An acceptor in a spherical valence band in an exchange field

The Luttinger parameters are γ₁ = 1 and γ₂ = γ₃ = 0.25. With spin-3/2 matrices J, in effective atomic units, H = 0.8125p² − 0.25(p·J)² − 0.05J_z − 1/r. Enclose E, the lowest level with F_z = L_z + J_z = 3/2 and odd parity, in the 3D continuum.

Bounds are rounded outwards (lower ones down, upper ones up). Gaps and percentages come from the printed numbers.

The bands' inverse masses are 0.5 and 1.5. At p = 0 the states J_z = 3/2, 1/2, −1/2, −3/2 have energies −0.075, −0.025, 0.025 and 0.075, so the lowest edge is E₀ = −0.075. The kinetic energy is ½p·Gp for a 12×12 matrix G, whose symmetric choice has eigenvalues 0 (×4), 1.25 (×6) and 2.25 (×2). The momenta commute, so ½iε_abc J_c can be added to G_ab for free, which makes them 0.5 (×10) and 3.5 (×2).

The kinetic energy is at least 0.25p², and the sector's lowest Coulomb level has n = 2, so E ≥ −1/(2·0.5·2²) − 0.075 ≥ −0.3250. From above, the trial function r e^(−λr) with nℓ, m, spin = 2p, 0, 3/2 has ⟨H⟩ = 0.4λ² − 0.5λ − 0.075, and λ = 0.62 gives E ≤ −0.2312.

To prove E ≥ ε, show that H − ε has no negative eigenvalue. For a share t of the kinetic energy, write H − ε = [t(p² + λ²)/2 − 1/r] + W. The bracket is diagonal in the Sturmians, which are Coulomb functions with the common exponent λ and ⟨1/r⟩ = 1. Its entries are tλn − 1, with n = radial nodes + ℓ + 1, so only the first few are negative. W is a sum of squares ‖Xψ‖². Projecting each Xψ on a few Sturmians can only lower it, and leaves a finite matrix (Bazley–Fox).

Now every square is projected on n ≤ N + 1 and ℓ ≤ max ℓ + 1. The upper bound is Rayleigh–Ritz's on n ≤ N, with its own λ, and both are checked in interval arithmetic.
N | max ℓ | functions | λ | t | lower | upper | gap/binding | seconds, given λ
2 | 1 | 2 | 0.95 | 0.49 | −0.2965 | −0.266 | 0.14 | 0.09
3 | 2 | 4 | 0.9 | 0.498 | −0.2928 | −0.267 | 0.12 | 0.1
4 | 3 | 10 | 0.9 | 0.498 | −0.29201 | −0.2904 | 0.0074 | 0.1
6 | 5 | 26 | 0.9 | 0.498 | −0.291742 | −0.291595 | 6.8e-4 | 0.1
8 | 6 | 46 | 0.9 | 0.498 | −0.291693 | −0.291650 | 2.0e-4 | 0.1
11 | 7 | 92 | 0.9 | 0.498 | −0.2916752 | −0.2916667 | 3.9e-5 | 0.1
15 | 8 | 148 | 0.9 | 0.498 | −0.2916704 | −0.29166836 | 9.4e-6 | 0.2
21 | 9 | 280 | 0.9 | 0.498 | −0.29166906 | −0.29166865 | 1.9e-6 | 0.5
29 | 11 | 496 | 0.9 | 0.498 | −0.291668756 | −0.291668666 | 4.2e-7 | 1
The binding energy obeys 0.216668666 ≤ E₀ − E ≤ 0.216668756, and relative gaps use its lower end. The earlier lower bound falls short of the best upper one by 15% (heaviest mass).

At N = 11 and ε = −0.2916752, W = ½p·(G − 0.498)p + diag(0.0149852, 0.0649852, 0.1149852, 0.1649852).

Keeping only the lowest angular momenta, at N = 11 and the same λ, with t searched afresh:
max ℓ | its weight in ψ at N = 29 (uncertified) | lower | upper
1 | 0.96417 | −0.2959 | −0.267
3 | 0.03582 | −0.2916762 | −0.2916612
5 | 9.2e-6 | −0.2916752 | −0.2916667

The best Ritz function's moments (uncertified), with the first trial's in brackets, are ⟨1/r⟩ ≈ 0.458 (0.310), ⟨r⟩ ≈ 2.76 (4.03), ⟨p²⟩ ≈ 0.879 (0.384), ⟨J_z⟩ ≈ 1.25 (1.50) and ⟨J_z²⟩ ≈ 1.81 (2.25).

Other levels, bounded the same way:
sector | level | lower | upper | level − E ≥ | ≤
F_z = 3/2, even | 1 | −0.71818 | −0.71812 | −0.42652 | −0.42645
F_z = 1/2, even | 1 | −0.67260 | −0.67253 | −0.38094 | −0.38086
F_z = 1/2, odd | 1 | −0.26569 | −0.26568 | 0.02597 | 0.02599

The sector's lowest level of H + gJ_z is concave in g, and its slope is the mean ⟨J_z⟩. So the chords between lower bounds at ±g and E ≤ −0.291668666 enclose that mean.
g | lower at g | lower at −g | mean ≥ | ≤
0.01 | −0.279324316 | −0.304303770 | 1.234 | 1.264
0.002 | −0.289175078 | −0.294174048 | 1.2467 | 1.2527
0.0002 | −0.291418860 | −0.291918787 | 1.2490 | 1.2507